Order of two Bloch levels at Γ in a hexagonal lattice with space group P3̄1c

A particle in the infinite continuum has H = −∇² + V, with

V = −0.4 C₁ − 0.6 C₂ − 0.2 C₃
C₁ = cos x + cos y + cos(x − y)
C₂ = [sin x − sin y − sin(x − y)] sin z
C₃ = cos(2x − y + 2z) + cos(x − 2y − 2z) + cos(x + y − 2z)

The coordinates are the phases bᵢ·r of the cell's reciprocal basis, so ∇² = ∂x² + ∂x∂y + ∂y² + 0.25∂z², with energies in units of ħ²b₁²/2m. Reciprocal vectors G = (h, j, l) have integer entries, and |G|² = h² + hj + j² + 0.25l².

At Bloch vector k = (0, 0, 0), sector A is even under (x, y, z) → (−x + y, y, −z + π), and odd under (−x, −x + y, z + π). Sector B is odd under (−x, −x + y, z + π) and (−x + y, y, −z + π). Bound their lowest levels, E_A and E_B, and Δ = E_B − E_A.

Bounds are rounded outwards (lower ones down, upper ones up). Percentages and bounds on Δ come from the printed numbers.

Term by term V ≥ −(0.4×3 + 0.6×3 + 0.2×3) = −3.6, and subdividing the cell proves V ≥ v = −1.81.

Sector A has symmetrized waves of kinetic energy 0.25, 1, 1.25, …, of which eleven are needed.

function | kinetic energy t | mean square
f₁ = sin z | 0.25 | 1/2
f₂ = sin x − sin y − sin(x − y) | 1 | 3/2
f₃ = [cos x + cos y + cos(x − y)] sin z | 1.25 | 3/4
f₄ = [sin x − sin y − sin(x − y)] cos 2z | 2 | 3/4
f₅ = sin(2x − y + z) − sin(x − 2y − z) − sin(x + y − z) | 3.25 | 3/2
f₆ = sin(2x − y − z) − sin(x − 2y + z) − sin(x + y + z) | 3.25 | 3/2
f₇ = sin 2x − sin 2y − sin(2x − 2y) | 4 | 3/2
f₈ = [cos 2x + cos 2y + cos(2x − 2y)] sin z | 4.25 | 3/4
f₉ = [sin 2x − sin 2y − sin(2x − 2y)] cos 2z | 5 | 3/4
f₁₀ = sin(2x − y + 3z) − sin(x − 2y − 3z) − sin(x + y − 3z) | 5.25 | 3/2
f₁₁ = sin(3x − 2y + 2z) − sin(3x − y + 2z) + sin(2x − 3y − 2z) − sin(2x + y − 2z) − sin(x − 3y − 2z) + sin(x + 2y − 2z) | 8 | 3

C₁f₁ = f₃
C₂f₁ = (1/2) f₂ − (1/2) f₄
C₃f₁ = −(1/2) f₅ + (1/2) f₁₀
Vf₁ = −0.3 f₂ − 0.4 f₃ + 0.3 f₄ + 0.1 f₅ − 0.1 f₁₀
C₁f₂ = −f₂ + (1/2) f₇
C₂f₂ = (3/2) f₁ − f₃ + (1/2) f₅ − (1/2) f₆ − (1/2) f₈
C₃f₂ = f₄ − f₉ − (1/2) f₁₁
Vf₂ = −0.9 f₁ + 0.4 f₂ + 0.6 f₃ − 0.2 f₄ − 0.3 f₅ + 0.3 f₆ − 0.2 f₇ + 0.3 f₈ + 0.2 f₉ + 0.1 f₁₁

So f₁ has energy θ = 0.25, and squared couplings (after normalization) w₂ = 0.3²×3 = 0.27, w₃ = 0.4²×(3/2) = 0.24, w₄ = 0.3²×(3/2) = 0.135, w₅ = 0.1²×3 = 0.03 and w₁₀ = 0.1²×3 = 0.03. Orthogonal to f₁ and f₂, H ≥ t + v ≥ 1.25 − 1.81 = −0.56. So E = −0.84 is a lower bound if the Schur complement of H − E on f₁ and f₂ is nonnegative. Each other function lowers that by at most the product of its couplings over t + v − E, which leaves 1/2 × [[a, b], [b, c]], with
a = 1.09 − 0.24/0.28 − 0.135/1.03 − 0.03/2.28 − 0.03/4.28 ≥ 0.081
c = 6.72 − 0.54/0.28 − 0.06/1.03 − 0.54/2.28 − 0.12/3.03 − 0.135/3.28 − 0.06/4.03 − 0.06/7.03 ≥ 4.392
|b| = |−0.9 + 0.36/0.28 + 0.09/1.03 + 0.09/2.28| ≤ 0.513
As a > 0 and ac ≥ b², E_A ≥ −0.84. From above, f₁ + u f₂ has energy (0.25 − 1.8 u + 4.2 u²)/(1 + 3 u²), and u = 0.22 gives E_A ≤ 0.06.

Sector B starts at t = 0.25, 1.25, 2, …, of which twelve are needed.

function | t | mean square
g₁ = cos z | 0.25 | 1/2
g₂ = [cos x + cos y + cos(x − y)] cos z | 1.25 | 3/4
g₃ = [sin x − sin y − sin(x − y)] sin 2z | 2 | 3/4
g₄ = cos(2x − y + z) + cos(x − 2y − z) + cos(x + y − z) | 3.25 | 3/2
g₅ = cos(2x − y − z) + cos(x − 2y + z) + cos(x + y + z) | 3.25 | 3/2
g₆ = [cos x + cos y + cos(x − y)] cos 3z | 3.25 | 3/4
g₇ = [cos 2x + cos 2y + cos(2x − 2y)] cos z | 4.25 | 3/4
g₈ = [sin 2x − sin 2y − sin(2x − 2y)] sin 2z | 5 | 3/4
g₉ = cos(2x − y + 3z) + cos(x − 2y − 3z) + cos(x + y − 3z) | 5.25 | 3/2
g₁₀ = [cos 2x + cos 2y + cos(2x − 2y)] cos 3z | 6.25 | 3/4
g₁₁ = cos(3x − 2y + z) + cos(3x − y + z) + cos(2x − 3y − z) + cos(2x + y − z) + cos(x − 3y − z) + cos(x + 2y − z) | 7.25 | 3
g₁₂ = cos(3x − 2y + 3z) + cos(3x − y + 3z) + cos(2x − 3y − 3z) + cos(2x + y − 3z) + cos(x − 3y − 3z) + cos(x + 2y − 3z) | 9.25 | 3

C₁g₁ = g₂
C₂g₁ = (1/2) g₃
C₃g₁ = (1/2) g₄ + (1/2) g₉
Vg₁ = −0.4 g₂ − 0.3 g₃ − 0.1 g₄ − 0.1 g₉
C₁g₂ = (3/2) g₁ + g₂ + (1/2) g₄ + (1/2) g₅ + (1/2) g₇
C₂g₂ = −(1/2) g₃ + (1/4) g₈
C₃g₂ = (1/2) g₂ + (1/2) g₆ + (1/2) g₇ + (1/2) g₁₀ + (1/4) g₁₁ + (1/4) g₁₂
Vg₂ = −0.6 g₁ − 0.5 g₂ + 0.3 g₃ − 0.2 g₄ − 0.2 g₅ − 0.1 g₆ − 0.3 g₇ − 0.15 g₈ − 0.1 g₁₀ − 0.05 g₁₁ − 0.05 g₁₂

Here θ = 0.25, and w₂ = 0.4²×(3/2) = 0.24, w₃ = 0.3²×(3/2) = 0.135, w₄ = 0.1²×3 = 0.03 and w₉ = 0.1²×3 = 0.03. Keeping g₁ and g₂, with E = −0.22 below 2 − 1.81:
a = 0.47 − 0.135/0.41 − 0.03/1.66 − 0.03/3.66 ≥ 0.114
c = 1.455 − 0.135/0.41 − 0.255/1.66 − 0.135/2.66 − 0.03375/3.41 − 0.015/4.66 − 0.015/5.66 − 0.015/7.66 ≥ 0.903
|b| = |−0.6 + 0.135/0.41 − 0.06/1.66| ≤ 0.307
As a > 0 and ac ≥ b², E_B ≥ −0.22. From above, g₁ + u g₂ has energy (0.25 − 1.2 u + 1.125 u²)/(1 + 1.5 u²), and u = 0.5 gives E_B ≤ −0.05.

So far −0.28 ≤ Δ ≤ 0.79, which leaves the order open. Now let P project on a sector's n functions of least kinetic energy, listed above or not. Ritz's upper bound ignores the rest. Schur's lower bound keeps the couplings to them, but lowers V to −1.81 among them. Aronszajn's lowers W = V + 1.81 ≥ 0 to WP(PWP)⁻¹PW, and also bounds the second level, which Temple's inequality needs.

sector | n | Ritz (upper) | Schur | Aronszajn | Temple | (upper − best lower)/splitting | time
A | 1 | 0.25 | −1.14 | −0.92 | no bound | 8579% | 4 ms
A | 3 | −0.06 | −0.23 | −0.20 | −0.50 | 1027% | 5 ms
A | 8 | −0.090 | −0.106 | −0.106 | −0.154 | 117% | 5 ms
A | 20 | −0.10018 | −0.10071 | −0.10070 | −0.10490 | 3.8% | 6 ms
A | 46 | −0.1005869 | −0.1005913 | −0.1005913 | −0.1006620 | 0.032% | 11 ms
A | 103 | −0.10059073 | −0.10059075 | −0.10059075 | −0.10059110 | 0.00015% | 27 ms
B | 1 | 0.25 | −0.83 | −0.70 | no bound | 6966% | 5 ms
B | 3 | −0.060 | −0.161 | −0.147 | −0.427 | 638% | 5 ms
B | 7 | −0.098 | −0.123 | −0.121 | −0.176 | 169% | 4 ms
B | 18 | −0.11363 | −0.11435 | −0.11433 | −0.11927 | 5.1% | 5 ms
B | 43 | −0.114215 | −0.114231 | −0.114230 | −0.114419 | 0.11% | 10 ms
B | 96 | −0.11422849 | −0.11422853 | −0.11422853 | −0.11422915 | 0.00029% | 24 ms

Hence −0.01363780 ≤ Δ ≤ −0.01363774, and B is lower. Among all the levels at this k (uncertified), E_A is band 3 and E_B is band 2.

First-order perturbation theory gives Δ = 0, missing the splitting. Second order gives 0.25 − 0.27/0.75 − 0.24/1 − 0.135/1.75 − 0.03/3 − 0.03/5 ≈ −0.44314 for A, which is provably too low, by about 2512% of |Δ|. For B it gives 0.25 − 0.24/1 − 0.135/1.75 − 0.03/3 − 0.03/5 ≈ −0.08314, which is provably too high, by about 228% of |Δ|.

Against E_A ≈ −0.10059, at n = 8 the Ritz value, −0.09085, is 0.00974 too high and the Schur bound, −0.10581, is 0.00522 too low. The omitted part of the state has mean kinetic energy 4.9 and mean potential −0.3 (uncertified), where the bound assumes −1.81. Giving every omitted function the least of their kinetic energies, 4, makes the Schur bound −0.11168, which multiplies its error by 2.1. Using the floor −3.6 instead makes the Schur bound −0.13789, which multiplies its error by 7.1.